A three-state model of the C2–O4 π bond order in triplet oxyallyl, bounded by hand

Oxyallyl, C₃H₄O, is the planar all-trans zigzag CH₂–C(O)–CH₂, numbered 1 to 3 in that order, with O4 on C2. Its chain bonds lie in the yz plane at ±30° to +y, with the even atoms towards +z, and all its angles are 120°. Its bonds, and their symmetric copies, are C1–C2 = 1.44, C2–O4 = 1.26 and C–H = 1.09 Å. Take the Coulomb Hamiltonian Ĥ of 4 π electrons (26 more are frozen) in 4 orbitals: π₁² π₂¹ π₃¹ of Hartree–Fock (ROHF) in cc-pVDZ, and the virtual π combination closest to the STO-3G space. A is the C2–O4 π bond order, ½(u†v + v†u) summed over spin, for their atomic p_x orbitals u and v. Atomic orbitals are the valence STO-3G functions, projected on the active orbitals and Löwdin-orthogonalized.

Keep only the ROHF determinant Φ and the normalized parts π₁ → π₄ of ĤΦ and π₂ → π₄ of AΦ. In that order, rounding defines a finite model. With rows separated by semicolons, the energy above Φ's, in 0.01 Eh, is
H = [0, 9, 0; 9, 57, −5; 0, −5, 41],
and A = 0.7991 + 0.01B, with
B = [0, 0, 24; 0, −80, −10; 24, −10, −24].
Enclose ⟨B⟩ in the lowest eigenvector ψ of H, whose eigenvalue is E₀. Bounds are rounded outwards.

The bounds on s² and 2sΔ, and the second proof's energy U, are rounded up before they are used. Widths and the percentage come from the printed numbers.

Without its first row and column, H has Gershgorin discs that start at 57 − 5 = 52 and 41 − 5 = 36. By interlacing, its second eigenvalue is at least β = 36. The discs of B give −90 ≤ B ≤ 24. A trial vector with mean energy U and variance σ² is within an angle of ψ whose sine s obeys s² ≤ σ²/(σ² + (β − U)²). If B has mean b and variance Δ² in it, splitting ψ along and across it gives b − 2sΔ − s²(b + 90) ≤ ⟨B⟩ ≤ b + 2sΔ + s²(24 − b).

Φ itself has U = b = 0, σ² = 9² = 81 and Δ² = 24² = 576. So s² ≤ 81/(81 + 36²) ≈ 0.0589, 2sΔ ≤ 11.7, and ⟨B⟩ lies in [−18, 14].

First-order perturbation theory gives (1, −9/57, 0/41), and 20 times that rounds to v = (20, −3, 0). Then v·v = 409, Hv = (−27, 9, 15) and Bv = (0, 240, 510), so U = −567/409 ≈ −1.386308, σ² = 1035/409 − U² ≈ 0.60871, b = −720/409 ≈ −1.760 and Δ² = 317700/409 − b² ≈ 773.7. So s² ≤ 0.60871/(0.60871 + 37.386²) ≈ 0.000436, 2sΔ ≤ 1.17, and ⟨B⟩ lies in [−3.0, −0.5].

Correcting each entry but the first by its residual over H_ii − U gives (20, −3 − 4.8/58.4, −15/42.4), and 5 times that rounds to v = (100, −15, −2). Then v·v = 10229, Hv = (−135, 55, −7) and Bv = (−48, 1220, 2598), so U = −14311/10229 ≈ −1.399061, σ² = 21299/10229 − U² ≈ 0.12484, b = −28296/10229 ≈ −2.766 and Δ² = 8240308/10229 − b² ≈ 797.9. So s² ≤ 0.12484/(0.12484 + 37.399²) ≈ 8.93×10⁻⁵, 2sΔ ≤ 0.534, and ⟨B⟩ lies in [−3.4, −2.2].

Correcting each entry but the first by its residual over H_ii − U gives (100, −15 − 34/58.4, −2 + 9.8/42.4), and 5 times that rounds to v = (500, −78, −9). Then v·v = 256165, Hv = (−702, 99, 21) and Bv = (−216, 6330, 12996), so U = −358911/256165 ≈ −1.401093045, σ² = 503046/256165 − U² ≈ 0.00069601, b = −718704/256165 ≈ −2.806 and Δ² = 209011572/256165 − b² ≈ 808.1. So s² ≤ 0.00069601/(0.00069601 + 37.401²) ≈ 4.98×10⁻⁷, 2sΔ ≤ 0.0402, and ⟨B⟩ lies in [−2.846, −2.765].

A second proof needs no gap. If H + λB − L is positive, its mean in ψ gives λ⟨B⟩ ≥ L − E₀ ≥ L − U, with U = −1.40109 from the last v. Each L is just under the lowest eigenvalue of H + λB, found numerically, at the best of 12 round λ of each sign. For λ = 0.001 and L = −1.40395 that matrix is [1.40395, 9, 0.024; 9, 58.32395, −5.01; 0.024, −5.01, 42.37995]. Eliminating from the last row up, exactly but shown rounded, leaves [1.403936, 9.002837; 9.002837, 57.731686], and finally 1.403936 − 9.002837²/57.731686 ≈ 9×10⁻⁶. All pivots are positive, so ⟨B⟩ ≥ (−1.40395 + 1.40109)/0.001 = −2.86.

For λ = −0.001 and L = −1.39832 that matrix is [1.39832, 9, −0.024; 9, 58.47832, −4.99; −0.024, −4.99, 42.42232]. Eliminating from the last row up, exactly but shown rounded, leaves [1.398306, 8.997177; 8.997177, 57.891362], and finally 1.398306 − 8.997177²/57.891362 ≈ 1×10⁻⁵. All pivots are positive, so ⟨B⟩ ≤ (−1.39832 + 1.40109)/(−0.001) = −2.77.

The two intervals are about equally wide. Together they put ⟨B⟩ in [−2.846, −2.77], and this model's ⟨A⟩ in [0.77064, 0.7714]. Diagonalization (uncertified) gives E₀ = −1.40111, a second eigenvalue of 39.7 against β = 36, and ⟨B⟩ = −2.816, of whose size the width is 2.7%. With all ³B₂ states of these orbitals, ⟨A⟩ would be 0.699; the bounds cover neither the truncation nor the rounding.